Two atoms in a one-dimensional trap with a point barrier

Atoms A and B of masses 4 and 1 move on a continuous line, each in a harmonic trap with ħ = ω = 1, at whose centre sits a fixed point barrier C. Pairs repel by gδ(x − x′), with g(AB) = 3, g(AC) = 3 and g(BC) = 2. E is the second level of even parity.

Bounds are rounded outwards (lower ones down, upper ones up). Gaps come from the printed numbers.

In mass-scaled coordinates this is a plane oscillator, where a pair of reduced mass μ makes a δ line of strength γ = g√μ: 3√(4/5) = 2.6833 for AB, 3√4 = 6.0000 for AC and 2√1 = 2.0000 for BC. Each ordering fills a wedge of angle φ, with cos²φ = (4/5) × 4/4² = 1/5 (63.435°) for BAC, cos²φ = (4/5) × 1/1² = 4/5 (26.565°) for ABC and φ = 90° for ACB. Free levels are 1, 3, 3, 3, 5, 5, 5, 5, …, and hard cores on all three pairs give 1 + 180°/63.435° in BAC, so 3 ≤ E ≤ 3.838.

In the free states with (2, 0), (1, 1) and (0, 2) quanta along and across AB, √π V = 2.6833 × [[1, 0, 0], [0, 0, 0], [0, 0, 1/2]] + 6.0000 × [[9/25, −0.1131, 6/25], [−0.1131, 12/25, 0.3960], [6/25, 0.3960, 33/50]] + 2.0000 × [[33/50, −0.3960, 6/25], [−0.3960, 12/25, 0.1131], [6/25, 0.1131, 9/25]] ≈ [[6.163, −1.471, 1.920], [−1.471, 3.840, 2.602], [1.920, 2.602, 6.022]], with eigenvalues 1.064, 6.711 and 8.250, so first order estimates 3 + 1.064/√π = 3.600.

Weinstein weakens each line by letting it act on only n Hermite modes. With G their free resolvent, each negative eigenvalue of 1/γ + G(ε) is a level lifted above ε. Take ε = 3.07 and the mode exp(−x²/2), which leaves 2.57 for the motion across. On one line G = Γ(−1.035)/2Γ(−0.535) = −3.9605. Between lines √π G = Σⱼ C(2j, j) 4⁻ʲ cos²ʲφ/(2j + 1 − ε):
AB and AC: −1/2.07 − (1/10)/0.07 + (3/200)/1.93 + (1/400)/3.93 + (7/16000)/5.93 + …, so the whole series gives G = −1.0737
AB and BC: −1/2.07 − (2/5)/0.07 + (6/25)/1.93 + (4/25)/3.93 + (14/125)/5.93 + …, so G = −3.3773
AC and BC: −1/2.07, so G = −0.2726.
On AB, AC and BC, 1/γ + G = [[0.3727 − 3.9605, −1.0737, −3.3773], [−1.0737, 0.1667 − 3.9605, −0.2726], [−3.3773, −0.2726, 0.5000 − 3.9605]], with eigenvalues −7.18, −3.61 and −0.060. Of four free levels under 3.07, one can stay, so E ≥ 3.07. At 3.12, [[−1.898, −0.731, −2.025], [−0.731, −2.104, −0.266], [−2.025, −0.266, −1.771]] lifts two of four, too few.

Rayleigh–Ritz with polynomials in each wedge's polar coordinates gives upper bounds. Gaps are relative to the shift from 3, about 0.457.
n | trial functions | lower | upper | gap | time
1 | hard cores | 3.07 | 3.84 | 168% | 0.11 s
2 | 19 | 3.449 | 3.482 | 7.2% | 0.11 s
4 | 61 | 3.45596 | 3.45667 | 0.16% | 0.15 s
8 | 127 | 3.45649 | 3.45665 | 0.035% | 0.24 s
16 | 271 | 3.456603 | 3.456643 | 0.0088% | 0.60 s
32 | 433 | 3.456630 | 3.456643 | 0.0028% | 2.0 s
So 3.456630 ≤ E ≤ 3.456643. Eight modes give 3.000 without AB (whose trial ⟨V⟩ is 0.192), 3.184 without AC (whose trial ⟨V⟩ is 0.076) and 3.447 without BC (whose trial ⟨V⟩ is 0.004).

The same methods enclose the other low levels of this symmetry.
level | free | bounds (lower at n = 8) | all cores hard
lowest | 1 | [2.6700, 2.6712] | 1 + 180°/90.000° ≈ 3.000 in ACB
third | 3 | [4.47751, 4.47810] | 3 + 180°/90.000° ≈ 5.000 in ACB
fourth | 3 | [4.6012, 4.6046] | 1 + 360°/90.000° ≈ 5.000 in ACB
fifth | 5 | [5.39579, 5.39618] | 3 + 180°/63.435° ≈ 5.838 in BAC
sixth | 5 | [5.718216, 5.718269] | 1 + 360°/63.435° ≈ 6.675 in BAC

Scaling all couplings:
g(AB), g(AC), g(BC) | lower at n = 16 | upper
0.3, 0.3, 0.2 | 3.0586542 | 3.0586549
1.5, 1.5, 1 | 3.271916 | 3.271942
6, 6, 4 | 3.620877 | 3.620900
30, 30, 20 | 3.7906719 | 3.7906750